Freezing one spin at a time: a lower bound for an acyclic C₁₄H₁₆ dication in the Hubbard model

The neutral parent is C₁₄H₁₆, with the SMILES C=CC(=C)C=CC(=C)C=CC(=C)C=C. Its 14 carbons, numbered in that order, have one π orbital each, and the 13 bonds are 1–2–3–4, 5–6–7–8, 9–10–11–12, 13–14, 3–5, 7–9 and 11–13. The Hamiltonian is H = −t Σ hᵢⱼ + U Σ nᵢ↑nᵢ↓, where hᵢⱼ = Σσ (c†ᵢσ cⱼσ + h.c.) hops along a bond. Here t = 1 and U = 2, so energies are in units of t.

We bound E₀, the lowest energy of this finite lattice model with 12 π electrons, from below using only 14×14 matrices.

Bounds are rounded outwards (lower ones down, upper ones up), unless marked “about”. Gaps and percentages come from the printed numbers.

The Hückel levels are ±2.109, ±1.932, ±1.672, ±1, ±0.794, ±0.518 and ±0.357, so 12 free electrons close a shell below a gap of 0.161. Minimizing the one-body part and the interaction separately gives about −16.05. From above, the best determinant found, with Sᶻ = 1, gives −11.038 and a matrix-product state of bond dimension 200 gives E₀ ≤ −11.876, a correlation energy of 0.838.

Every multiplet has a state with six electrons of each spin. Write H = H↑ + H↓, where H↑ has the up spins' one-body terms and half of the interaction. The down electrons don't move in H↑ (a Falicov–Kimball model), so its minimum is found by freezing them on six atoms, raising those by 1, and filling the lowest six levels. H↓ has the same minimum. There are 3,003 patterns, in 1,519 symmetry classes, and all were bounded in interval arithmetic in 0.1 s. These are the lowest eight and the highest two. A bond is cut if just one of its ends holds a frozen electron.

frozen on | equivalent patterns | bonds cut | moving electrons there | energy ≥
{2, 4, 5, 8, 10, 12} | 2 | 9 | 1.23 | −6.3370
{4, 5, 7, 8, 10, 12} | 1 | 8 | 1.26 | −6.3254
{1, 4, 6, 8, 9, 14} | 2 | 8 | 1.18 | −6.3122
{1, 6, 8, 9, 10, 12} | 2 | 7 | 1.22 | −6.3047
{1, 4, 5, 8, 10, 12} | 2 | 8 | 1.30 | −6.2972
{1, 3, 4, 6, 8, 14} | 2 | 7 | 1.22 | −6.2941
{2, 4, 5, 6, 8, 12} | 2 | 7 | 1.27 | −6.2933
{2, 4, 5, 8, 12, 13} | 2 | 9 | 1.26 | −6.2911
{1, 2, 5, 6, 9, 10} | 2 | 5 | not unique | −5.6080
{1, 2, 5, 6, 13, 14} | 2 | 4 | not unique | −5.5834

With {2, 4, 5, 8, 10, 12} frozen, the filled levels are −1.877, −1.658, −1.400, −0.711, −0.466 and −0.226, and the next is 0.305. Before rounding, the filled levels add up to the table's first energy, so E₀ ≥ 2×(−6.3370) = −12.6740. That closes 81% of the distance from −16.05 to the upper bound and leaves 95% of the correlation energy.

Nothing yet makes the frozen and the moving electrons share one density, as the two spins do at Sᶻ = 0 in any multiplet. Adding Σ wᵢ(nᵢ↑ − nᵢ↓) to H↑ and subtracting it from H↓ leaves H unchanged, and keeps the halves mirror images. A moving electron now pays wᵢ and a frozen one −wᵢ. The table gives mean densities per spin and atom for the pattern above, each rounded on its own, and tuned values of w, with w₁ = 0.

equivalent atoms | frozen | moving | trial state | w
1, 14 | 0 | 0.66 | 0.45 | 0
2, 13 | 1/2 | 0.39 | 0.47 | 0.04
3, 11 | 0 | 0.64 | 0.43 | 0.03
4, 12 | 1 | 0.17 | 0.39 | −0.06
5, 10 | 1 | 0.25 | 0.43 | 0.01
6, 9 | 0 | 0.60 | 0.42 | 0.01
7 | 0 | 0.49 | 0.45 | 0.05
8 | 1 | 0.08 | 0.38 | −0.08

lowest patterns now | bonds cut | filled levels' sum ≥ | Σw over the pattern | energy ≥
{1, 3, 4, 6, 7, 13} | 8 | −6.0848 | 0.07 | −6.1548
{2, 4, 5, 6, 8, 13} | 8 | −6.1920 | −0.04 | −6.1520
{2, 5, 7, 8, 10, 13} | 10 | −6.0816 | 0.07 | −6.1516
{2, 4, 5, 6, 8, 9} | 8 | −6.2204 | −0.07 | −6.1504
{1, 2, 4, 5, 7, 13} | 9 | −6.0704 | 0.08 | −6.1504
{1, 3, 4, 6, 9, 13} | 9 | −6.1199 | 0.03 | −6.1499

So E₀ ≥ 2×(−6.1548) = −12.3096, and the gap shrinks by 46%, to 52% of the correlation energy. For other U and electron numbers N the same steps give:

U | N | a lowest pattern at w = 0 | bonds cut | E₀ ≥ | with tuned w | E₀ ≤ (determinant)
−4 | 12 | {1, 3, 6, 9, 11, 14} | 12 | −32.213 | −32.103 | −29.655
0.5 | 12 | {4, 5, 7, 8, 10, 12} | 8 | −15.013 | −14.874 | −14.725
4 | 12 | {1, 4, 6, 8, 9, 14} | 8 | −10.858 | −10.233 | −7.664
8 | 12 | {1, 4, 6, 8, 9, 14} | 8 | −9.135 | −8.328 | −5.252
16 | 12 | {1, 2, 4, 5, 8, 14} | 6 | −7.940 | −7.405 | −4.351
2 | 10 | {1, 4, 8, 12, 14} | 5 | −13.281 | −12.489 | −11.307
2 | 14 | {2, 4, 5, 7, 10, 12, 13} | 13 | −11.597 | −11.597 | −9.952